A sum of squares for two coupled anharmonic coordinates

(a) A particle in two dimensions has H = −∇² + V with V = 9x⁴ + x³y/2 + 2y⁴ + 2xy² (ħ²/2m = 1). E₀ is its lowest energy. Enclose E₀ between a sum of squares and a Gaussian.
(b) As in (a), with V = 9x⁴ + x³y/2 + 4y⁴ + 2xy².

Bounds are rounded outwards (lower ones down, upper ones up). Gaps and percentages come from the rounded numbers as printed.

(a) For any real vector field W, H = ΣAᵢ†Aᵢ + U with Aᵢ = ∂ᵢ + Wᵢ and U = V + div W − |W|². So E₀ ≥ min U.

W = (x, y) has div W = 2 and |W|² = x² + y², so
  U = 9x⁴ + x³y/2 + 2y⁴ + 2xy² − x² − y² + 2
    = 9(x² + xy/36 − y²/18 − 1/9)² + (71/36)(xy/142 + y² + 36x/71 − 20/71)² + (141/142)(xy − x/141 + 3/94)² + (139/282)(x + 159/278)² + 873/556
and E₀ ≥ 873/556 > 1.57.

W = (2x, y) has div W = 3 and |W|² = 4x² + y², so
  U = 9x⁴ + x³y/2 + 2y⁴ + 2xy² − 4x² − y² + 3
    = 9(x² + xy/36 − y²/18 − y/36 − 1/4)² + (71/36)(xy/142 + y² + 18x/71 − y/142 − 63/142)² + (141/142)(xy + 35x/141 + 24y/47 + 13/188)² + (44/141)(x − 69y/176 + 21/32)² + (131/704)(y − 33/262)² + 7995/4192
and E₀ ≥ 7995/4192 > 1.90.

W = (y²/2 + 2x, y) has div W = 3 and |W|² = y⁴/4 + 2xy² + 4x² + y², so
  U = 9x⁴ + x³y/2 + 7y⁴/4 − 4x² − y² + 3
    = 9(x² + xy/36 − y²/18 − 2/9)² + (31/18)(xy/124 + y² − 11/31)² + (985/992)(xy + 12/197)² + 460/197
and E₀ ≥ 460/197 > 2.33.

Upper bound. Let ψ² be Gaussian with covariance C = [[α, κ], [κ, β]] and mean (x₀, y₀), so that its kinetic energy is tr C⁻¹/4. Here ⟨V⟩ = 9x₀⁴ + 54x₀²α + 27α² + x₀³y₀/2 + 3x₀²κ/2 + 3x₀y₀α/2 + 3ακ/2 + 2y₀⁴ + 12y₀²β + 6β² + 2x₀y₀² + 2x₀β + 4y₀κ. With α = 1/6, β = 1/3, κ = 0, x₀ = −1/30 and y₀ = 0, E₀ ≤ (3/2 + 3/4) + (68401/90000 + 2/3 − 1/45) < 3.66.

So 2.33 ≤ E₀ ≤ 3.66, a gap of 38% of the zero-point energy (3.53). Numerically (uncertified) E₀ ≈ 3.524. On the same scale the lower bounds 1.57, 1.90 and 2.33 miss it by 55%, 46% and 34%, and the upper by 3.9%.

(b) W = (3x/2, 3y/2) has div W = 3 and |W|² = 9x²/4 + 9y²/4, so
  U = 9x⁴ + x³y/2 + 4y⁴ + 2xy² − 9x²/4 − 9y²/4 + 3
    = 9(x² + xy/36 − y²/18 + y/36 − 11/72)² + (143/36)(xy/286 + y² + 18x/143 + y/286 − 19/52)² + (142/143)(xy − 18x/71 + 141y/284 + 99/2272)² + (53/142)(x + 35y/106 + 55/106)² + (11/53)(y − 13/64)² + 8801/4096
and E₀ ≥ 8801/4096 > 2.14.

W = (2x + 1/6, 5y/3) has div W = 11/3 and |W|² = 4x² + 25y²/9 + 2x/3 + 1/36, so
  U = 9x⁴ + x³y/2 + 4y⁴ + 2xy² − 4x² − 25y²/9 − 2x/3 + 131/36
    = 9(x² + xy/36 − y²/36 − 1/4)² + (575/144)(xy/575 + y² + 144x/575 − 209/575)² + (567/1150)(xy − 2x/567 + 673/5103)² + (283/1134)(x + 310/2547)² + 232583/91692
and E₀ ≥ 232583/91692 > 2.53.

Upper bound. Here ⟨V⟩ = 9x₀⁴ + 54x₀²α + 27α² + x₀³y₀/2 + 3x₀²κ/2 + 3x₀y₀α/2 + 3ακ/2 + 4y₀⁴ + 24y₀²β + 12β² + 2x₀y₀² + 2x₀β + 4y₀κ. With α = 1/6, β = 5/24, κ = 0, x₀ = −1/48 and y₀ = 0, E₀ ≤ (3/2 + 6/5) + (444673/589824 + 25/48 − 5/576) < 3.97.

So 2.53 ≤ E₀ ≤ 3.97, a gap of 37% of the zero-point energy (3.88). Numerically (uncertified) E₀ ≈ 3.878. On the same scale the lower bounds 2.14 and 2.53 miss it by 45% and 35%, and the upper by 2.4%.